Temple's inequality by Wick ordering in two dimensions

(a) A particle in two dimensions has H = −∇² + V with V = 2x⁴ + x²y²/5 + y⁴/10 + y² (ħ²/2m = 1). E₀ is its lowest energy. Enclose E₀ from the mean and variance of H in a Gaussian.
(b) As in (a), with V = 2x⁴ + x²y²/5 + y⁴/10 + 4x² + y².

Bounds are rounded outwards (lower ones down, upper ones up), and energy variances are rounded up. Gaps and percentages come from the rounded numbers as printed.

(a) The ground state is unchanged by every reversal of coordinates that keeps V; let E₁ be the next such level. With V₀ = 16x²/9 + 16y²/9,
  V − V₀ = 2(x² + y²/20 − 4/9)² + (19/200)(y² − 620/171)² − 2530/1539
V₀'s first such excited state is the one that grows as x² times its Gaussian, at 4/3 + 4/3 + 8/3 + 8/3 = 8, so E₁ ≥ 8 − 2530/1539 > 63/10 = ρ. If E₁ ≥ ρ, then (H − E₀)(H − ρ) ≥ 0, so a state of mean energy η < ρ and variance σ² gives Temple's bounds η − σ²/(ρ − η) ≤ E₀ ≤ η.

If a Gaussian φ² gives x the variance α, the Wick powers :x²: = x² − α, :x³: = x³ − 3αx and :x⁴: = x⁴ − 6αx² + 3α² are orthogonal, with ⟨(:xⁿ:)²⟩ = n!αⁿ. Mixed powers are their products. In them, the constant term of Hφ/φ is η and the rest gives σ².

Take φ = e^(−x² − y²/2), with variances (1/4, 1/2). Then
  Hφ/φ = 2x⁴ + x²y²/5 + y⁴/10 − 4x² + 3
    = 2:x⁴: + (1/5):x²y²: + (1/10):y⁴: − (9/10):x²: + (7/20):y²: + 99/40
  σ² = 2²(3/32) + (1/5)²(1/16) + (1/10)²(3/2) + (9/10)²(1/8) + (7/20)²(1/2) ≤ 0.555
with 68% of that from :x⁴:. So η = 99/40 and E₀ ≥ 99/40 − 0.555/(63/10 − 99/40) = 4753/2040 > 2.329.

So 2.329 ≤ E₀ ≤ 2.475, a gap of 6.0% of the zero-point energy. Numerically (uncertified) E₀ ≈ 2.4263. On the same scale the lower bound misses it by 4.0%, and the upper by 2.0%.

(b) With V₀ = 49x²/9 + 16y²/9,
  V − V₀ = 2(x² + y²/20 − 13/36)² + (19/200)(y² − 635/171)² − 4835/3078
V₀'s first such excited state is the one that grows as y² times its Gaussian, at 7/3 + 4/3 + 8/3 + 8/3 = 9, so E₁ ≥ 9 − 4835/3078 > 37/5 = ρ.

Take φ = e^(−3x²/2 − y²/2), with variances (1/6, 1/2). Then
  Hφ/φ = 2x⁴ + x²y²/5 + y⁴/10 − 5x² + 4
    = 2:x⁴: + (1/5):x²y²: + (1/10):y⁴: − (29/10):x²: + (1/3):y²: + 137/40
  σ² = 2²(1/54) + (1/5)²(1/36) + (1/10)²(3/2) + (29/10)²(1/18) + (1/3)²(1/2) ≤ 0.613
with 76% of that from :x²:. So η = 137/40 and E₀ ≥ 137/40 − 0.613/(37/5 − 137/40) > 3.270.

Take φ = e^(−5x²/4 − 7y²/12), with variances (1/5, 3/7). Then
  Hφ/φ = 2x⁴ + x²y²/5 + y⁴/10 − 9x²/4 − 13y²/36 + 11/3
    = 2:x⁴: + (1/5):x²y²: + (1/10):y⁴: + (33/140):x²: − (403/6300):y²: + 496/147
  σ² = 2²(24/625) + (1/5)²(36/1225) + (1/10)²(1944/2401) + (33/140)²(2/25) + (403/6300)²(18/49) ≤ 0.169
with 91% of that from :x⁴:. So η = 496/147 and E₀ ≥ 496/147 − 0.169/(37/5 − 496/147) > 3.332.

So 3.332 ≤ E₀ ≤ 3.375, a gap of 1.3% of the zero-point energy. Numerically (uncertified) E₀ ≈ 3.3667. On the same scale the lower bounds 3.270 and 3.332 miss it by 2.9% and 1.0%, and the upper bounds 3.425 and 3.375 by 1.7% and 0.25%.